Two electrons on a ring with two barriers

Two electrons (ħ = m = 1) move in the continuum on a ring of circumference 12, with −6 ≤ x ≤ 6, in the potential v(x) = χ[−1.25, −0.75] + 2χ[0.75, 1.25], where χ is 1 on its interval and 0 elsewhere. They have the softened Coulomb repulsion w(r) = 2/√(r² + 0.25) along the chord r = (12/π)|sin(πΔx/12)|. E is the lowest singlet without flux. What does a flux Φ of half a quantum do?

Bounds, including those on w and one-electron levels, are rounded outwards (lower ones down, upper ones up). Tabulated gaps come from the printed numbers.

The lowest one-electron levels are:
Φ | orbital | free wavenumber | energy to first order in v | certified at least
0 | 1 | 0 | 0 + 0.125 | 0.038
0 | 2, 3 | ±(1/6)π | 0.137 + 0.125 ± 0.071 | 0.168, 0.310
0 | 4, 5 | ±(1/3)π | 0.548 + 0.125 ± 0.069 | 0.624, 0.694
½ | 1, 2 | ±(1/12)π | 0.034 + 0.125 ± 0.110 | 0.042, 0.149
Dropping w gives E ≥ 2 × 0.038 = 0.076, and w ≥ w(12/π) ≥ 0.519 raises that to 0.595.

A preliminary trial state gives E ≤ 0.82. Bazley's inequality w ≥ P[P(w + c)⁻¹P]⁻¹P − c holds for any projection P and shift c > 0. If P keeps the orbital products with energy under the cutoff 0.82 + c, all others stay at or above 0.82, and a finite matrix gives the bound. For the orbitals (1,1) alone, ⟨w⟩ ≈ 1.409 would become 1/0.5603 − 0.7 ≈ 1.085 at c = 0.7. The cutoff 1.52 keeps 18 singlets and gives 0.811. The best trial state's main configurations in the first eight orbitals have these uncertified weights.
orbitals | energy | in that matrix's lowest state | in the best trial state
(1,1) | 2 × 0.038 = 0.076 | 0.4738 | 0.4737
(2,2) | 2 × 0.168 = 0.336 | 0.3170 | 0.3171
(1,3) | 0.038 + 0.310 = 0.348 | 0.1962 | 0.1961
(3,3) | 2 × 0.310 = 0.620 | 0.0094 | 0.0094
(1,4) | 0.038 + 0.624 = 0.662 | 0.0012 | 0.0012
(3,5) | 0.310 + 0.694 = 1.004 | 0.0006 | 0.0006
(1,5) | 0.038 + 0.694 = 0.732 | 0.0006 | 0.0006
all others | – | 0.0012 | 0.0013

Rayleigh–Ritz gives upper bounds, and gaps are relative to w's effect, 0.736.
c | cutoff | states | lower | upper | gap | time
0.7 | 1.52 | 18 | 0.81190 | 0.81203 | 0.018% | 80 ms
3 | 3.82 | 46 | 0.811914 | 0.811941 | 0.0037% | 80 ms
10 | 10.82 | 127 | 0.811916 | 0.811938 | 0.0030% | 0.12 s
30 | 30.82 | 359 | 0.811916 | 0.811938 | 0.0030% | 0.31 s
So 0.811916 ≤ E ≤ 0.811938. Even without w, the enclosures of the orbital energies would leave a gap of 7.1×10⁻⁶. The trial state has ⟨w⟩ ≈ 0.591 and largest natural occupations 1.2787, 0.6347, 0.0859, 0.0006.

The same method encloses the other states.
state | bound without w | main orbitals and weight | lower | upper | minus E
lowest triplet at Φ = 0 | 0.206 | (1,2), 91% | 0.829009 | 0.829027 | [0.017071, 0.017111]
lowest singlet at Φ = ½ | 0.084 | (1,1), 41% | 0.827938 | 0.827954 | [0.016000, 0.016038]
lowest triplet at Φ = ½ | 0.191 | (1,2), 92% | 0.813023 | 0.813045 | [0.001085, 0.001129]
The flux raises the ground state by between 0.001085 and 0.001129. The ground state is a singlet at Φ = 0 and a triplet at Φ = ½.

Other repulsions give:
w | ground state at Φ = 0 | at Φ = ½ | shift
0.2/√(r² + 0.25) | singlet [0.19944, 0.19946] | singlet [0.21162, 0.21163] | [0.01216, 0.01219]
0.5/√(r² + 0.25) | singlet [0.33294, 0.33296] | singlet [0.34840, 0.34842] | [0.01544, 0.01548]
1/√(r² + 0.25) | singlet [0.50642, 0.50645] | triplet [0.51340, 0.51343] | [0.00695, 0.00701]
3/√(r² + 0.25) | singlet [1.10285, 1.10288] | triplet [1.10311, 1.10314] | [0.00023, 0.00029]